Josephson array at offset charge 1/2 on the two-leg ladder: moment bootstrap

On the infinite two-leg ladder, each site has a phase θ and an integer charge n = −i∂/∂θ. A site has 2 leg bonds and 1 rung bond. With ν = n − 1/2 and θ_ij = θ_i − θ_j,
H = ½ Σ ν_i² − 0.05 Σ_leg cos θ_ij − 0.1 Σ_rung cos θ_ij.
Bound the ground-state energy per site, e.

Bounds and proved ranges are rounded outwards (lower ends down, upper ends up). Gaps come from the rounded bounds.

A first lower bound is an uncertainty relation. Let C + iS = 0.05 Σ_leg exp i(θ − θ_j) + 0.1 exp i(θ − θ_rung) around a site, so that C² + S² ≤ 0.04. For A = ν − i(0.9)S, A†A ≥ 0 reads ν² ≥ 0.9C − 0.81S². A site's energy is at least ½ν² − ½C ≥ 0.405C² − 0.05C − 0.0162, so e ≥ −0.018. Using instead ν² ≥ 1/4 and C ≤ 0.2 gives 0.025.

Trial states give the upper bounds 0.0974 from a mean-field product with ⟨n⟩ = 0.50 and |⟨exp iθ⟩| = 0.55; 0.0933 from a product of clusters of 4 sites; 0.0931, 0.0919, 0.0916 and 0.0916 from matrix-product states of bond dimension 2, 4, 8 and 12.

The bootstrap works with the moments of a large periodic lattice's ground state, which stays a ground state when averaged over the space group, complex conjugation, the global phase and (θ, ν) → (−θ, −ν). Let 1 be a neighbour of site 0 across a leg bond and 2 be a neighbour across a rung bond, with a prime for another such neighbour, and average over the choices. Products are Weyl-ordered. Then
e = ½⟨ν²⟩ − 0.05⟨cos(θ₀ − θ₁)⟩ − 0.05⟨cos(θ₀ − θ₂)⟩.
Minimizing this under constraints that the ground state obeys gives a lower bound. For any operators O, the matrix ⟨O†O′⟩ is positive (positivity), and ⟨[H, O]⟩ = 0 (stationarity). As no O can lower the energy, the matrix G(O, O′) = ½⟨O†[H, O′] + O′†[H, O]⟩ is positive too (stability). For example,
⟨[H, ν₀ exp i(θ₀ − θ₁)]⟩ = −0.025 − 0.025⟨cos(θ₁ − θ₁′)⟩ − 0.05⟨cos(θ₁ − θ₂)⟩ − ⟨ν₀ν₁ cos(θ₀ − θ₁)⟩ + ⟨ν₀² cos(θ₀ − θ₁)⟩ + 0.025⟨cos(2θ₀ − 2θ₁)⟩ + 0.025⟨cos(2θ₀ − θ₁ − θ₁′)⟩ + 0.05⟨cos(2θ₀ − θ₁ − θ₂)⟩ = 0
⟨[H, ν₀ exp i(θ₀ − θ₂)]⟩ = −0.05 − 0.05⟨cos(θ₁ − θ₂)⟩ − ⟨ν₀ν₂ cos(θ₀ − θ₂)⟩ + ⟨ν₀² cos(θ₀ − θ₂)⟩ + 0.05⟨cos(2θ₀ − 2θ₂)⟩ + 0.05⟨cos(2θ₀ − θ₁ − θ₂)⟩ = 0
G(ν, ν) = 0.05⟨cos(θ₀ − θ₁)⟩ + 0.05⟨cos(θ₀ − θ₂)⟩
G(exp(iθ), exp(iθ)) = 1/2
G(ν exp(iθ), ν exp(iθ)) = 1/8 + (3/2)⟨ν²⟩ + 0.05⟨cos(θ₀ − θ₁)⟩ + 0.05⟨cos(θ₀ − θ₂)⟩
G(exp(iθ), ν exp(iθ)) = 1/4 + ⟨ν²⟩

The first rung is positivity for the operators 1, ν₀, and ν_j and exp ±iθ_0j for the 3 neighbours j of site 0. Later rungs add stationarity and stability, which grow with the moments in use, and these groups of operators (not counting any that the first rung has):
phases (28 operators): exp iθ within seven steps
far (48 operators): ν and exp iθ_ij on bonds with an end within three steps
two-step (14 operators): exp iθ_ik for two-step paths ijk that contain site 0
doubles (24 operators): exp 2iθ_ij on bonds at site 0, and exp ±i(θ_ji + θ_jk) for paths ijk that contain site 0
kicks (20 operators): exp iθ_i times 1, ν_i, ν_j or exp iθ_ij on the same bonds
currents (12 operators): ν_i exp ±iθ_ij there
integers: ⟨O†N(N − 1)O′⟩ is positive for phase factors O, as N = n₀ or n₀ + n_j is a whole number
Each dual certificate is checked in interval arithmetic. Its residual is controlled by a priori bounds from ⟨ν²⟩ ≤ 0.46, which holds because e is at most the energy of n = 0.

Each row keeps the earlier constraints. Where there was a choice, the first column shows the gap that each candidate would leave, and the best was taken. Gaps to 0.0916 are relative to the best trial state's gain over the state n = 0, which is 1/8 − 0.0916 = 0.0334.
gap if added | added | moments | largest matrix | e ≥ | gap | seconds (other candidates excluded)
– | first rung | 13 | 11 | −0.0127 | 312% | 0.01
phases 312%, far 307%, two-step 300%, doubles 296%, kicks 288%, currents 288%, integers 90%, stationarity 312%, stability 312% | integers | 56 | 11 | 0.0615 | 90% | 0.03
phases 90%, far 81%, two-step 79%, doubles 69%, kicks 33%, currents 35%, stationarity 89%, stability 90% | kicks | 71 | 20 | 0.0807 | 33% | 0.05
phases 20%, far 33%, two-step 32%, doubles 33%, currents 28%, stationarity 31%, stability 30% | phases | 131 | 44 | 0.0848 | 20% | 0.07
far 20%, two-step 20%, doubles 20%, currents 16%, stationarity 19%, stability 20% | currents | 133 | 44 | 0.0863 | 16% | 0.08
far 16%, two-step 15%, doubles 16%, stationarity 16%, stability 16% | two-step | 205 | 44 | 0.0865 | 15% | 0.1
far 15%, doubles 15%, stationarity 15%, stability 15% | doubles | 285 | 61 | 0.0865 | 15% | 0.2
far 15%, stationarity 15%, stability 15% | stability | 544 | 61 | 0.0866 | 15% | 0.6
far 15%, stationarity 15% | stationarity | 544 | 61 | 0.0867 | 15% | 0.5
– | far | 816 | 109 | 0.0868 | 14% | 1
The last rung has 111 stationarity equations. Its gap is 286% without integers, 16% without kicks, 16% without currents, 15% without phases, 15% without stability, 15% without doubles, 15% without two-step, 15% without stationarity and 15% without far.

Some optimal moments of the first and last rungs follow. They are uncertified, and quantities at an optimum use their unrounded values. Extremizing a moment on the last rung, with the energy held below the best trial state's, proves a range for it. A dash marks a first-rung moment that isn't in e.
moment | first rung | last rung | proved range
⟨ν²⟩ | 0.023 | 0.255 | 0.251 to 0.269
⟨cos(θ₀ − θ₁)⟩ | 0.23 | 0.36 | 0.18 to 0.43
⟨cos(θ₀ − θ₂)⟩ | 0.25 | 0.45 | 0.29 to 0.52
⟨ν₀ν₁⟩ | – | −0.04 | −0.14 to 0.08
⟨cos(2θ₀ − 2θ₁)⟩ | – | −0.01 | −0.05 to 0.07
At the last optimum, G(exp(iθ), ν exp(iθ))² ≤ G(exp(iθ), exp(iθ)) G(ν exp(iθ), ν exp(iθ)) reads 0.505² ≤ 0.500 × 0.548. In all, 0.0868 ≤ e ≤ 0.0916.

With integers, kicks, phases, currents and two-step added, at other Josephson couplings:
factor | e ≥ | trial state's e | ⟨ν²⟩
1/4 | 0.1158 | 0.1172 | 0.2499 to 0.2547
1/2 | 0.1063 | 0.1090 | 0.249 to 0.262
2 | 0.0428 | 0.0526 | 0.250 to 0.328
4 | −0.059 | −0.040 | 0.25 to 0.44